Is there a bond in the 2pπ state of BHe⁶⁺?

An electron in ℝ³ has H = −½Δ − 5/r_A − 2/r_B in atomic units, with A and B fixed R apart. In ξ = (r_A+r_B)/R and η = (r_B−r_A)/R, the level that becomes 2p in the united atom, 2pπ, has axial angular momentum m = 1, no node in ξ and no node in η. With its energy E(R), does W = E + 10/R have a well, or dip under its limit at infinite R?

Bounds are rounded outwards (lower ones down, upper ones up), with R²E rounded down, distances after "good to" up and chords' coefficients to the nearest. The percentage and the limit on t come from the printed numbers, and are rounded down.

At large R, 2pπ becomes A's n = 2 parabolic state with n₁ = 0, n₂ = 0, at −25/8. There W ≈ −25/8 + 8/R + 12/(25R³) (uncertified), which repels at long range through the charges 2 and 4 of the fragments.

With E = −2p²/R², 2r_Ar_B(H−E) is the sum of X = −∂(ξ²−1)∂ + 1/(ξ²−1) + p²(ξ²−1) − 7Rξ on ξ > 1 and Y = −∂(1−η²)∂ + 1/(1−η²) + p²(1−η²) − 3Rη on |η| < 1. X's lowest eigenvalue α and Y's lowest β grow with p and cancel at the level, so 2pπ lies above a trial energy exactly when α + β > 0 there. On Laguerre and Legendre series, X and Y are diagonal plus a sum of squares. Dropping the squares beyond a cut gives exact floors under α and β, and zeroing the coefficients beyond it gives ceilings. At R = 22.5, cuts at N Laguerre and L Legendre terms give:
N | L | W ≥ | W ≤ | above −25/8?
2 | 8 | −7.049 | −2.098 | undecided
2 | 10 | −5.140 | −2.458 | undecided
2 | 12 | −3.606 | −2.658 | undecided
2 | 14 | −2.935 | −2.740 | yes
2 | 16 | −2.795 | −2.764 | yes
2 | 18 | −2.773 | −2.768 | yes

By the virial theorem the product RE falls as R grows, with slope −⟨−½Δ⟩. So a floor under E at R keeps W ≥ −25/8 inwards as far as (RE + 10)/(−25/8). From R = 25:
E(25) ≥ −3.21, so RW ≥ 25×(−3.21) + 10 = −70.25, good to 22.5.
E(22.5) ≥ −3.22, so RW ≥ 22.5×(−3.22) + 10 = −62.45, good to 20.
E(20) ≥ −3.23, so RW ≥ 20×(−3.23) + 10 = −54.6, good to 17.5.
E(17.5) ≥ −3.24, so RW ≥ 17.5×(−3.24) + 10 = −46.7, good to 15.
E(15) ≥ −3.26, so RW ≥ 15×(−3.26) + 10 = −38.9, good to 12.5.
E(12.5) ≥ −3.29, so RW ≥ 12.5×(−3.29) + 10 = −31.125, good to 10.
E(10) ≥ −3.33, so RW ≥ 10×(−3.33) + 10 = −23.3, good to 7.5.
E(7.5) ≥ −3.4, so RW ≥ 7.5×(−3.4) + 10 = −15.5, good to 5.
E(5) ≥ −3.53, so RW ≥ 5×(−3.53) + 10 = −7.65, good to 2.5.
E(2.5) ≥ −3.91, so RW ≥ 2.5×(−3.91) + 10 = 0.225, which isn't negative.
These 10 steps (80 ms) prove W ≥ −25/8 for all R ≤ 25. They exclude neither a well above −25/8 nor one beyond 25. The 8/R alone would allow steps of 8/(25/8) ≈ 2.56; the first is 2.5, and the shortest but the last 2.5.

As the lowest level of its symmetry, 2pπ also has a concave R²E, since in lengths scaled by R it is the minimum of expectation values that are linear in R. So its chords are floors, and 5 of them (with coefficients shown rounded) do the same work:
0 to 2: R²E from 0 to −16.36, so W ≥ 1.82/R ≥ 0.9100
2 to 5: R²E from −16.36 to −88.05, so W ≥ 31.4333/R² − 13.8967/R ≥ −1.5360
5 to 10: R²E from −88.05 to −332.46, so W ≥ 156.36/R² − 38.882/R ≥ −2.4172
10 to 15: R²E from −332.46 to −733.1, so W ≥ 468.82/R² − 70.128/R ≥ −2.6226
15 to 25: R²E from −733.1 to −2003.11, so W ≥ 1171.915/R² − 117.001/R ≥ −2.9203

At R = 22.5, E ≤ −3.2138 lies at least 0.0888 under −25/8, which is at least 19.9% of the repulsion 10/22.5. Multiplying both charges by t and dividing R by t multiplies E by t² and the repulsion by t³, so 2pπ would dip under its limit for t < 0.199.